Barta's bound for the Heisenberg model on a 12-site fragment of the honeycomb lattice

For 12 spins 1/2, H = Σ Sᵢ·Sⱼ over 12 bonds: 1–2, 1–4, 3–4, 3–6, 4–7, 5–6, 6–8, 7–9, 8–9, 8–11, 9–12, 10–11. Bound the lowest energy E with total Sᶻ = 1, and the step from E to the lowest energy with Sᶻ = 2.

Bounds are rounded outwards (lower ones down, upper ones up) unless marked “about”. Errors and the step's range come from the printed bounds.

Rotating the sublattice {2,4,6,9,11} by π about z (Marshall) makes every exchange element −1/2, so E ≥ min Hψ/ψ for any ψ > 0 on the 792 configurations with 5 spins down. By Lieb–Mattis the ground state has spin (7 − 5)/2 = 1, so E is its energy. If a counts antiparallel bonds, ψ = 1 has Hψ/ψ = 3 − a. As a is at most 12 and averages 12×2×5×7/(12×11) = 70/11, −9 ≤ E ≤ −3.363.

Take ψ = tᵃ with t = 1.39. Exchanging an antiparallel bond's spins adds −½t^(the change in a) to the diagonal energy. The worst configuration at each a:
a | configurations | down spins of the worst | Hψ/ψ
12 | 1 | {2,4,6,9,11} | −3 − ½(2t⁻¹ + 2t⁻² + 6t⁻³ + 2t⁻⁴) ≥ −5.622
11 | 2 | {1,4,6,9,11} | −2.5 − ½(t + 3t⁻¹ + 2t⁻² + 3t⁻³ + 2t⁻⁴) ≥ −5.619
10 | 13 | {1,3,5,9,11} | −2 − ½(1 + 7t⁻¹ + 2t⁻²) ≥ −5.536
9 | 59 | {1,4,5,9,11} | −1.5 − ½(t² + 2t + 3t⁻¹ + 2t⁻² + t⁻³) ≥ −5.639
8 | 126 | {2,3,6,9,10} | −1 − ½(t³ + 2t + 2 + t⁻¹ + 2t⁻²) ≥ −5.611
7 | 165 | {1,4,6,8,11} | −0.5 − ½(t⁴ + 3t + 1 + 2t⁻¹) ≥ −5.671
6 | 180 | {2,3,6,8,9} | −½(2t³ + t² + 2t + 1) ≥ −5.542
5 | 149 | {2,3,6,8,11} | 0.5 − ½(t⁴ + t³ + t² + 2t) ≥ −5.066
4 | 69 | {3,4,7,10,11} | 1 − ½(4t³) ≥ −4.372
3 | 25 | {3…7} | 1.5 − ½(t⁴ + 2t³) ≥ −3.053
2 | 3 | {5,6,8,10,11} | 2 − ½(t⁴ + t³) ≥ −1.210
So E ≥ −5.671. Raising t worsens the row a = 7, and lowering it a = 12. Numerically, those values of a hold 6.9% and 18% of the true state's weight.

For comparison, H is the sum of the stars of 1, 2 and 3 bonds around {2,4,6,9,11}, with the minima −(1 + 2)/4, −(2 + 2)/4 and −(3 + 2)/4, so E ≥ −0.75 − 1 − 3×1.25 = −5.5.

The eigenvector certifies −5.08011 ≤ E ≤ −5.08010. Barta's and Rayleigh's bounds, each optimized, with parameters counted after symmetry and errors relative to that upper end:
  tᵃ (1 parameter): −5.643 (11%) and −4.687 (7.7%)
  a factor per bond and site (16 parameters): −5.337 (5.1%) and −4.963 (2.3%)
  + pairs at distance 2 (26 parameters, 0.1 s): −5.271 (3.8%) and −5.034 (0.91%)
  + all pairs (41 parameters, 0.1 s): −5.205 (2.5%) and −5.060 (0.40%)
Rayleigh's best t is about 1.663, and at its unrounded value Barta's bound is about −8.7.

With 4 spins down, such functions give [−4.505, −4.386]. So by them alone the step lies between −4.505 + 5.06 = 0.555 and −4.386 + 5.205 = 0.819. That sector's eigenvector certifies [−4.40695, −4.40694], and the two eigenvectors narrow the difference to [0.67315, 0.67317].